Confinement by zero-point motion across flat valleys

(a) A particle in four dimensions has H = −∇² + V with V = 2x²y² + x²u²/2 + y²z²/2 + 2y²u² (ħ²/2m = 1). E₀ is its lowest energy. V vanishes along every axis. Show that the spectrum is discrete all the same, and enclose E₀.
(b) As in (a), with V = 2x²y² + 18x²u² + y²z²/2 + 2y²u².

Bounds are rounded outwards (lower ones down, upper ones up), and the constant 1.018 is rounded down. Percentage gaps come from the rounded numbers as printed.

(a) Split each term 2kx²y² of V into equal halves. One borrows a share s of y's kinetic energy, with −s∂²/∂y² + kx²y² ≥ √(sk)|x|, and the other borrows likewise from x. What is left separates, and −μ∂²/∂x² + g|x| ≥ 1.018(μg²)^(1/3) by the first zero of Ai′. That operator has a discrete spectrum, so H has too.

Let x lend 1/4, y lend 9/64, z lend 9/16 and u lend 1/4 to each term that contains it. Then
  x: μ = 1 − 2(1/4) = 1/2, g = √((9/64)·1) + √((1/4)·(1/4)) = 3/8 + 1/4 = 5/8, μg² = 25/128
  y: μ = 1 − 3(9/64) = 37/64, g = √((1/4)·1) + √((9/16)·(1/4)) + √((1/4)·1) = 1/2 + 3/8 + 1/2 = 11/8, μg² = 4477/4096
  z: μ = 1 − (9/16) = 7/16, g = √((9/64)·(1/4)) = 3/16, μg² = 63/4096
  u: μ = 1 − 2(1/4) = 1/2, g = √((1/4)·(1/4)) + √((9/64)·1) = 1/4 + 3/8 = 5/8, μg² = 25/128
so E₀ ≥ 1.018[(25/128)^(1/3) + (4477/4096)^(1/3) + (63/4096)^(1/3) + (25/128)^(1/3)] > 2.48.

Upper bound. Let ψ² be Gaussian with variances (α, β, δ, ε) and mean 0, so that its kinetic energy is 1/(4α) + 1/(4β) + 1/(4δ) + 1/(4ε). Here ⟨V⟩ = 2αβ + αε/2 + βδ/2 + 2βε. With α = 1/2, β = 1/4, δ = 3/2 and ε = 1/2, E₀ ≤ (1/2 + 1 + 1/6 + 1/2) + (1/4 + 1/8 + 3/16 + 1/4) = 143/48 < 2.98.

So 2.48 ≤ E₀ ≤ 2.98, a gap of 17% of the upper bound.

(b) Let x lend 1/4, y lend 1/9, z lend 4/9 and u lend 1/4 to each term that contains it. Then
  x: μ = 1 − 2(1/4) = 1/2, g = √((1/9)·1) + √((1/4)·9) = 1/3 + 3/2 = 11/6, μg² = 121/72
  y: μ = 1 − 3(1/9) = 2/3, g = √((1/4)·1) + √((4/9)·(1/4)) + √((1/4)·1) = 1/2 + 1/3 + 1/2 = 4/3, μg² = 32/27
  z: μ = 1 − (4/9) = 5/9, g = √((1/9)·(1/4)) = 1/6, μg² = 5/324
  u: μ = 1 − 2(1/4) = 1/2, g = √((1/4)·9) + √((1/9)·1) = 3/2 + 1/3 = 11/6, μg² = 121/72
so E₀ ≥ 1.018[(121/72)^(1/3) + (32/27)^(1/3) + (5/324)^(1/3) + (121/72)^(1/3)] > 3.75.

Upper bound. Here ⟨V⟩ = 2αβ + 18αε + βδ/2 + 2βε. With α = 1/4, β = 1/2, δ = 1 and ε = 1/4, E₀ ≤ (1 + 1/2 + 1/4 + 1) + (1/4 + 9/8 + 1/4 + 1/4) = 37/8 < 4.63.

So 3.75 ≤ E₀ ≤ 4.63, a gap of 19% of the upper bound.